Relaxation rate of a facilitated spin chain

In equilibrium the sites of an infinite chain independently hold 0 or 1, with probabilities 1/4 and 3/4. Site i is redrawn at rate 1 if at least one of the sets {i − 2, i − 1}, {i − 2, i + 2}, {i − 1, i + 1} and {i + 1, i + 2} holds only 1's, and is frozen otherwise. Bound the generator's gap Δ.

All bounds are rounded outwards (lower ones down, upper ones up). The percentage width comes from the printed bounds.

Minus the generator is H = Σhᵢ, where hᵢ = g(1 − average over site i), and the rate g depends on the context, which is written with a dot for that site. A site with 11 on its right is always mobile, so that string can spread to free any site, and only constants are invariant.

On 2 free sites (in parentheses) between fixed ones, the nonzero blocks of H are
00(00,01,10,11)11 (and 5 more with this spectrum): [[3,−3,0,0], [−1,4,0,−3], [0,0,3,−3], [0,−1,−1,2]]/4, eigenvalues 0, 1/2, 1, 3/2
00(01,10,11)10 (and 2 more with this spectrum): [[3,0,−3], [0,3,−3], [−1,−1,2]]/4, eigenvalues 0, 3/4, 5/4
10(00,01,10,11)11 (and 2 more with this spectrum): [[6,−3,−3,0], [−1,4,0,−3], [−1,0,4,−3], [0,−1,−1,2]]/4, eigenvalues 0, 1 (×2), 2

On 3 free sites, the slowest blocks of H are
00(000,001,010,011,100,101,110,111)11 (and 1 more with this spectrum): [[3,−3,0,0,0,0,0,0], [−1,4,0,−3,0,0,0,0], [0,0,3,−3,0,0,0,0], [0,−1,−1,5,0,0,0,−3], [0,0,0,0,3,−3,0,0], [0,0,0,0,−1,4,0,−3], [0,0,0,0,0,0,3,−3], [0,0,0,−1,0,−1,−1,3]]/4, characteristic polynomial x(2x − 1)(x − 1)(2x − 3)(8x² − 12x + 3)(8x² − 20x + 9), eigenvalues 0, (3 − √3)/4, 1/2, (5 − √7)/4, 1, …
00(001,010,011,101,110,111)10 (and 2 more with this spectrum): [[3,0,−3,0,0,0], [0,3,−3,0,0,0], [−1,−1,5,0,0,−3], [0,0,0,3,0,−3], [0,0,0,0,3,−3], [0,0,−1,−1,−1,3]]/4, characteristic polynomial x(4x − 3)²(4x − 5)(4x² − 9x + 3), eigenvalues 0, (9 − √33)/8, 3/4 (×2), 5/4, (9 + √33)/8
00(011,100,101,110,111)01 (and 1 more with this spectrum): [[3,0,0,0,−3], [0,3,−3,0,0], [0,−1,4,0,−3], [0,0,0,3,−3], [−1,0,−1,−1,3]]/4, characteristic polynomial x(4x − 3)(64x³ − 208x² + 204x − 57), eigenvalues 0, 0.478, 3/4, 1.14, 1.63

Upper bounds. A test function Σₓe^(ikx)uₓ gives Δ ≤ f/S, its Dirichlet form over its variance, per site. Below, [w] is 1 where the string w occurs and 0 elsewhere. For u = [000000] at k = 0, f sums probability × rate × |change|² over one direction of each move that contributes: 00000(1→0)11 27/65536 × 1/4 × 1; 11(1→0)00000 27/65536 × 1/4 × 1. S is the Fourier sum of the covariances at all distances, and both come from unrounded values. The best few distinct bounds from each length of string, with k the best multiple of π/2 or π/3 for each u:
u | mean | covariance at distance 0, 1, … | k | S | f | Δ ≤
[0] | 1/4 | 3/16 | 0 | 3/16 | 675/4096 | 225/256
[00] | 1/16 | 15/256, 3/256 | 0 | 21/256 | 81/1024 | 27/28
[01] | 3/16 | 39/256, −9/256 | π | 57/256 | 891/4096 | 297/304
[000] | 1/64 | 63/4096, 15/4096, 3/4096 | 0 | 99/4096 | 81/4096 | 9/11
[101] | 9/64 | 495/4096, −81/4096, 27/4096 | π | 711/4096 | 351/2048 | 78/79
[0000] | 1/256 | 255/65536, 63/65536, 15/65536, 3/65536 | 0 | 417/65536 | 27/8192 | 72/139
[00000] | 1/1024 | 0.000976, 0.000243, 0.0000601, 0.0000143, … | 0 | 1695/1048576 | 27/32768 | 288/565
[000000] | 1/4096 | 0.000244, 0.0000610, 0.0000152, 3.76×10⁻⁶, … | 0 | 6813/16777216 | 27/131072 | 384/757
Optimizing u on 2, 3, 7, 9 sites (2, 4, 64, 256 parameters, 0.5 s) gives Δ ≤ 0.823, 0.696, 0.320, 0.288 at k = 0.

Lower bounds. Let εₘ be the least nonzero level of m consecutive terms with the worst fixed boundary. Terms more than 2 apart commute, so their products are ≥ 0, and ‖h‖ ≤ 1. Squaring the block and adding its translates, as Knabe did, then gives Δ ≥ (mεₘ − 2²)/(m − 2), which no length below makes positive. More flexibly, a semidefinite program makes Σᵢⱼhᵢhⱼ/(m − |i − j|) − γΣhᵢ/m + Y⊗1 − 1⊗Y ≥ 0 on the block, where Y acts on the excited states of m − 1 terms, within each class of strings that they connect. Over all translates Y cancels and only distant products are missing, so H² ≥ γH and Δ ≥ γ.
m | largest matrix | εₘ ≥ | that boundary | unknowns in Y | γ | seconds
3 | 8 | 0.3169 | 00…11 | 63 | fails (≈ −0.083) | 0.05
4 | 16 | 0.2403 | 00…11 | 325 | 0.0843 | 0.2
5 | 32 | 0.1981 | 00…11 | 1530 | 0.109 | 2
6 | 64 | 0.1751 | 00…11 | 6765 | 0.113 | 64
7 | 128 | 0.1607 | 00…11 | – | not run | 0.2
8 | 256 | 0.1509 | 00…11 | – | not run | 0.7

What mattered at m = 5. Each version of that inequality is limited by a worst block state (uncertified), whose products at distance 0, 1, … add up to about the best γ, in units of its energy. With Y = 0 it has 13, 24, 26, 24, 13% of its energy on successive terms (averaged over degenerate states), whereas Y forces equal shares.
version | % of its energy in the leading contexts | products by distance | γ
Y = 0 | 00·11: 37, 11·00: 37, 01·11: 9, 11·10: 9, the rest: 8 | 1.000, −0.551, −0.605, 0.049, 0.001 | none
no products beyond distance 2 | 00·11: 33, 11·00: 33, 11·11: 7, 01·11: 6, the rest: 21 | 1.0000, −0.5308, −0.4555 | 0.0137
full | 00·11: 37, 11·00: 37, 01·11: 5, 11·10: 5, the rest: 16 | 1.000, −0.551, −0.380, 0.039, 0.002 | 0.109

So 0.113 ≤ Δ ≤ 0.288, a width of 61% of the upper bound.